Sums of squares for a spin-½ chain with XXZ, ZXX, XYY, YYX and Z terms

Each site n ∈ ℤ has a spin ½, with Pauli matrices Xₙ, Yₙ, Zₙ, and

H = Σₙ [XₙXₙ₊₁Zₙ₊₂ + ZₙXₙ₊₁Xₙ₊₂ + XₙYₙ₊₁Yₙ₊₂ + YₙYₙ₊₁Xₙ₊₂ + 2 Zₙ].

Bound the ground-state energy per site, e, by writing H as a constant plus squares.

Bounds are rounded outwards (lower ones down, upper ones up), but values after ≈ are rounded to the nearest. Gaps come from the printed numbers.

Term by term, e ≥ −6. Anticommuting terms do better, with a term shared among its translates where that helps: (0.5X₁X₂Z₃ + Y₁Y₂X₃ + 0.5X₂X₃Z₄ + 2Z₂)² = 5.5, ((1/3)Z₁X₂X₃ + (1/3)Z₂X₃X₄ + (1/3)Z₃X₄X₅)² = 1/3 and ((1/3)X₁Y₂Y₃ + (1/3)X₂Y₃Y₄ + (1/3)X₃Y₄Y₅)² = 1/3, so e ≥ −√5.5 − √(1/3) − √(1/3) ≥ −3.500.

A square A†A has a nonnegative mean, and a Pauli string's lies in [−1, 1]. Write ≃ for equality once summed over translates.
A = 5 + 3Z₃ + 2Y₁Y₂X₃ + 2X₂X₃Z₄ + 2Y₂Y₃X₄ has A†A = 46 + 30Z₃ + 20Y₁Y₂X₃ + 20X₂X₃Z₄ + 20Y₂Y₃X₄ ≃ 46 + 30Z₁ + 20X₁X₂Z₃ + 40Y₁Y₂X₃.
B = 5 + 3Z₃ + 2X₁Y₂Y₃ + 2Z₁X₂X₃ + 2X₂Y₃Y₄ has B†B = 46 + 30Z₃ + 20X₁Y₂Y₃ + 20Z₁X₂X₃ + 20X₂Y₃Y₄ ≃ 46 + 30Z₁ + 40X₁Y₂Y₃ + 20Z₁X₂X₃.
C = 5 + 3Z₂ + 2X₁X₂Z₃ + 2Y₁Y₂X₃ + 2X₂X₃Z₄ has C†C = 46 + 30Z₂ + 20X₁X₂Z₃ + 20Y₁Y₂X₃ + 20X₂X₃Z₄ ≃ 46 + 30Z₁ + 40X₁X₂Z₃ + 20Y₁Y₂X₃.
D = 5 + 3Z₃ + 2Z₁X₂X₃ + 2X₂Y₃Y₄ + 2Z₂X₃X₄ has D†D = 46 + 30Z₃ + 20Z₁X₂X₃ + 20X₂Y₃Y₄ + 20Z₂X₃X₄ ≃ 46 + 30Z₁ + 20X₁Y₂Y₃ + 40Z₁X₂X₃.
The summand of H is then ≃ (1/60) A†A + (1/60) B†B + (1/60) C†C + (1/60) D†D − 46/15, so e ≥ −46/15 ≈ −3.0667.

Matrix-product states of bond dimension χ give e ≤ −2.557 (χ = 2), −2.630 (χ = 4) and −2.631 (χ = 8 to 32). From its unrounded means, the best has ⟨A†A⟩ = 7.3, ⟨B†B⟩ = 7.3, ⟨C†C⟩ = 5.74 and ⟨D†D⟩ = 5.74. With their weights these contribute 0.122 + 0.122 + 0.096 + 0.096 = 0.436, which up to rounding is its excess over −46/15. The best product state found has −2.177, which puts the correlation energy at about 0.454. Gaps to −2.631 below are fractions of that.

A semidefinite program finds the best squares built from all strings, of limited length, in a window of sites, with leftover terms of H bounded by their size:

most factors | most sites spanned | window | strings | e ≥ | gap | time
1 | 1 | 4 | 13 | −6 | 742% | 0.01 s
1 | 1 | 12 | 37 | −6 | 742% | 0.02 s
2 | 2 | 4 | 40 | −2.900 | 59% | 0.02 s
2 | 2 | 10 | 112 | −2.811 | 40% | 0.3 s
2 | 3 | 6 | 100 | −2.666 | 7.7% | 0.2 s
3 | 3 | 4 | 112 | −2.700 | 15% | 0.1 s
3 | 3 | 6 | 208 | −2.647 | 3.5% | 2 s
2 | 3 | 10 | 184 | −2.654 | 5.1% | 2 s

So −2.647 ≤ e ≤ −2.631. The lower bound comes from the row (3, 3, 6), by a separate certificate that is not printed. The row (2, 3, 6) falls from −2.666 to −2.683 when the squares may not use Xₙ anywhere, −2.680 without Yₙ, −2.676 without YₙXₙ₊₁, −2.676 without XₙYₙ₊₁, −2.673 without ZₙXₙ₊₁, −2.673 without XₙZₙ₊₁, −2.672 without XₙXₙ₊₁ and −2.671 without ZₙYₙ₊₁. Other strings, which it uses no more than these, were not tested.

uncertified mean | best row's optimum | trial state
XₙXₙ₊₁Zₙ₊₂ | −0.307 | −0.296
ZₙXₙ₊₁Xₙ₊₂ | −0.307 | −0.296
XₙYₙ₊₁Yₙ₊₂ | −0.245 | −0.217
YₙYₙ₊₁Xₙ₊₂ | −0.245 | −0.217
Zₙ | −0.772 | −0.802